Electrons at fillings 1/6, 2/7 and 1/2 of the n = 1 Landau level, above a metal gate

Spin-polarized electrons on the infinite plane are confined to the n = 1 Landau level, with ν particles per flux quantum. Lengths are in magnetic lengths ℓ, and energies in e²/ℓ. A metal plane at distance 8 gives each charge an opposite image. The pair potential is v(r) = 1/r − 1/√(r² + 256), with transform v̂(k) = 2π(1 − exp(−16k))/k. The level's form factor is F = 1 − (1/2)x, with x = k². We bound ε, the least interaction energy per particle less the uniform mean field, in this projected model.

Bounds are rounded outwards: lower ones and their terms down, and upper ones (the trial states' energies) up. Gaps and percentages come from the printed numbers.

The guiding centres Rⱼ have a structure factor s = ⟨|Σⱼ exp(ik·Rⱼ)|²⟩/N ≥ 0, averaged over angles and without the mean density's peak. Write x = k² and [f] = ∫s f exp(−x/2) dx. A particle has on average aₘ = 2ν − 2(−1)ᵐ + [Lₘ] ≥ 0 partners of relative angular momentum m, with Laguerre's Lₘ(x). The statistics make aₘ = 0 for even m. With U = (1 − (1/2)x)² v̂/(4π), ε = ε₀ + [U]/2, where ε₀ = −½∫U exp(−x/2) dx = −0.43910, rounded down. Since s ≥ 0, any W ≤ U has [W] ≤ [U]. A certificate is a W whose moment the constraints bound from below. Interval arithmetic proves each inequality for all x > 0.

Those are the pair constraints. For three-fermion operators O, ⟨O†O + OO†⟩ ≥ 0 gives matrix conditions on the same unknowns. T2 is for a pair with odd m and a hole with angular momentum j about it, up to some m + j. Its diagonal is aₘ/4 + [ψ] ≥ 1, where ψ = 2(i!/(i + l)!) xˡ Lᵢ⁽ˡ⁾(x)² exp(−x/2), i = min(m, j) and l = |m − j|. T1 is for three particles, up to some total angular momentum, and starts with 3a₁ + a₃ ≥ 16 − 16/(3ν).

ν = 1/6.
W = 0.168L₀ + 0.046L₁ + 0.119L₂ + 0.024L₃ = 0.357 − 0.356x + 0.191x²/2 − 0.024x³/6 ≤ U

x | 0.5 | 1 | 1.6 | 4 | 7.4 | 10 | 15
U | 0.3977 | 0.1250 | 0.0158 | 0.2500 | 1.340 | 2.530 | 5.454
W | 0.2024 | 0.0925 | 0.0155 | 0.2050 | 1.331 | 2.347 | 3.005

So [W] = 0.434 − 0.714ν + 0.046a₁ + 0.024a₃, and ε ≥ −0.43910 + 0.15750 = −0.28160.

ν = 2/7.
W = 0.14L₀ + 0.023L₁ + 0.113L₂ + 0.022L₃ + 0.005L₄ + 0.001L₅ = 0.304 − 0.34x + 0.219x²/2 − 0.052x³/6 + 0.01x⁴/24 − 0.001x⁵/120 ≤ U

x | 0.5 | 1 | 2.2 | 4 | 7.8 | 10 | 15 | 20.1
U | 0.3977 | 0.1250 | 0.0034 | 0.2500 | 1.506 | 2.530 | 5.454 | 9.134
W | 0.1603 | 0.0652 | 0.0030 | 0.2395 | 1.503 | 2.521 | 5.357 | 8.001

So [W] = 0.424 − 0.608ν + 0.023a₁ + 0.022a₃ + 0.001a₅, and ε ≥ −0.43910 + 0.12514 = −0.31396.

ν = 1/2. Use T2 for m = 1 and j = 2, with ψ = x(2 − x)² exp(−x/2). The optimum with pair constraints alone violates it, with a₁/4 + [ψ] = 0.700.
W = 0.1159L₀ + 0.027775L₁ + 0.0908L₂ + 0.0073L₃ + 0.0403ψ = 0.241775 − 0.231275x + 0.1127x²/2 − 0.0073x³/6 + 0.0403ψ ≤ U

x | 0.5 | 1 | 1.6 | 4 | 7.1 | 12.4
U | 0.3977 | 0.1250 | 0.0158 | 0.2500 | 1.220 | 3.839
W | 0.1754 | 0.0901 | 0.0156 | 0.2277 | 1.219 | 3.828

So [W] ≥ 0.17324 + 0.0014a₃ + 0.0403(a₁/4 + [ψ] − 1) + 0.0059(3a₁ + a₃ − 16/3), and ε ≥ −0.43910 + 0.08662 = −0.35248.

Upper bounds come from Hartree–Fock states. Uniform occupation gives νε₀, and each density wave adds its direct energy less its exchange.

State | ν = 1/6 | ν = 2/7 | ν = 1/2
uniform occupation | −0.0731 | −0.1254 | −0.2195
stripes | −0.2074 (period 5.7) | −0.2582 (period 5.1) | −0.3186 (period 5.1)
triangular Wigner crystal | −0.2437 | −0.2784 | −0.3135
triangular crystal of 2-particle bubbles | −0.1761 | −0.2619 | −0.3225
triangular crystal of 3-particle bubbles | – | −0.2178 | −0.3173

Optimized lower bounds follow, first from the pair constraints up to a given m, and last with one group of them left out.

Constraints | ν = 1/6 | ν = 2/7 | ν = 1/2 | Time
s ≥ 0 alone | −0.4391 | −0.4391 | −0.4391 | –
m ≤ 1 | −0.4391 | −0.4391 | −0.4391 | 0.04 s
m ≤ 3 | −0.2805 | −0.3152 | −0.3596 | 0.05 s
m ≤ 5 | −0.2628 | −0.3130 | −0.3595 | 0.05 s
m ≤ 7 | −0.2584 | −0.3121 | −0.3595 | 0.06 s
m ≤ 11 | −0.2577 | −0.3117 | −0.3590 | 0.07 s
m ≤ 15 | −0.2576 | −0.3114 | −0.3587 | 0.1 s
m ≤ 19 | −0.2574 | −0.3113 | −0.3587 | 0.1 s
pairs and T1 to 15 | −0.2574 | −0.3113 | −0.3482 | 0.2 s
pairs and T2 to 4 | −0.2574 | −0.3113 | −0.3520 | 0.1 s
pairs and T2 to 10 | −0.2573 | −0.3052 | −0.3461 | 0.4 s
pairs and T1 to 15 and T2 to 16 | −0.2570 | −0.3016 | −0.3435 | 1.5 s
m ≤ 19 without the statistics' zeros | −0.2575 | −0.3124 | −0.3594 | –
m ≤ 19 without aₘ ≥ 0 | −0.3064 | −0.3254 | −0.3595 | –

With gaps relative to the best trial state's gain over uniform occupation:
At ν = 1/6, −0.2570 ≤ ε ≤ −0.2437 (7.8%); T1 and T2 close 2.9% of the gap that pairs leave.
At ν = 2/7, −0.3016 ≤ ε ≤ −0.2784 (15%); T1 and T2 close 29% of the gap that pairs leave.
At ν = 1/2, −0.3435 ≤ ε ≤ −0.3225 (20%); T1 and T2 close 42% of the gap that pairs leave.

The first amplitudes at the relaxations' optima are uncertified, and 0 means under 0.0005.

m | 1 | 3 | 5 | 7
pseudopotential Vₘ | 0.354 | 0.255 | 0.173 | 0.135
ν = 1/6: aₘ with pair constraints | 0 | 0 | 0 | 0
with T1 and T2 | 0 | 0 | 0 | 0
in the best trial state | 0.002 | 0.05 | 0.29 | 0.81
ν = 2/7: aₘ with pair constraints | 0 | 0 | 2.73 | 3.58
with T1 and T2 | 0.24 | 0 | 2.68 | 1.22
in the best trial state | 0.13 | 0.89 | 1.81 | 1.74
ν = 1/2: aₘ with pair constraints | 1.49 | 0 | 5.08 | 1.71
with T1 and T2 | 1.51 | 0.88 | 3.17 | 2.16
in the best trial state | 1.45 | 1.64 | 2.28 | 2.47